Two electrons in a prolate quantum dot

Two electrons in a trap with frequencies 3, 3 and 1 have the relative Hamiltonian H = p² + ¼[9(x² + y²) + z²] + λ/r on ℝ³, in oscillator units, with λ = 2. E₁ ≤ E₂ ≤ … are its singlet levels that are even in z, with angular momentum 2 about that axis.

Bounds, including ρ, are rounded outwards (lower ones down, upper ones up). Gaps come from the printed numbers.

At λ = 0, the levels (i + ½) + 3(j + 1), with i even and j = 2, 4, …, begin with 9.5 at (0, 2), 11.5 at (2, 2), 13.5 at (4, 2), 15.5 at (0, 4), 15.5 at (6, 2) and 17.5 at (2, 4). The tangent 2/r ≥ 3/1.9 − r²/1.9³ takes 0.5832 off each squared trap frequency, leaving modes 0.6456 and 2.9012. So E₁ ≥ 10.605 from 1.5789 + 0.5 × 0.6456 + 3 × 2.9012 and E₂ ≥ 11.896 from 1.5789 + 2.5 × 0.6456 + 3 × 2.9012.

Trial functions are rᵏ Y(l, m = 2) exp(−0.425r²), with θ the angle from the z axis and |l| ≤ k ≤ D. H sends rᵏ to [l(l + 1) − k(k + 1)]rᵏ⁻² + λrᵏ⁻¹ + (1.7k + 2.55)rᵏ + (1.5275 − 2 cos²θ)rᵏ⁺², and between l = 2, 4 and 6, cos²θ has diagonal 1/7, 31/77, 5/11 and couplings √(4/147) and √(224/4719).

Levels rise with λ, and if Eₙ₊₁ ≥ ρ, a state with mean η < ρ and variance σ² proves Eₙ ≥ η − σ²/(ρ − η). So start from E₆ ≥ 17.5, and raise λ while the Ritz value of E₅ (D = 28) stays under that.
λ | Ritz values just below η | η − σ²/(ρ − η) | from here on
2 | 10.78, 12.40, 14.26, 16.17 | 16.6684 − (1.2×10⁻⁶)/(17.5 − 16.6684) | E₅ ≥ 16.668
2 | 10.78, 12.40, 14.26 | 16.1750 − 0.00012/(16.668 − 16.1750) | E₄ ≥ 16.174

At λ = 2, take ρ = 16.174. On the lowest three Ritz vectors, each negative eigenvalue μ of H − ρ against (H − ρ)² gives one of Lehmann's lower bounds ρ + 1/μ, from E₃ down. E₁'s gap is relative to its Coulomb shift 1.28.
D | functions | E₃ | E₂ | E₁ | σ² for E₁ | gap | time
4 | 4 | [11.31, 17.58] | [10.04, 14.10] | ≤ 10.995 | 1.6 | – | 7 ms
6 | 9 | [12.20, 16.44] | [10.71, 12.94] | ≤ 10.821 | 0.41 | – | 8 ms
8 | 16 | [12.78, 15.11] | [10.88, 12.56] | [10.52, 10.79] | 0.11 | 21% | 10 ms
12 | 36 | [13.78, 14.36] | [12.355, 12.403] | [10.77651, 10.77725] | 0.0035 | 0.058% | 20 ms
16 | 64 | [14.206, 14.263] | [12.3938, 12.3953] | [10.777076, 10.777090] | 6.9×10⁻⁵ | 0.0011% | 30 ms
24 | 144 | [14.256293, 14.256364] | [12.39504654, 12.39504714] | [10.777087011, 10.777087014] | 1.2×10⁻⁸ | 2.3×10⁻⁷% | 90 ms
For E₁ alone, ρ = 11.896 would have served too. E₁'s trial state has weights 0.8065, 0.1616, 0.0275, 0.0039, 0.0005 in l = 2, 4, 6, 8, 10, and under 0.0001 in each other l.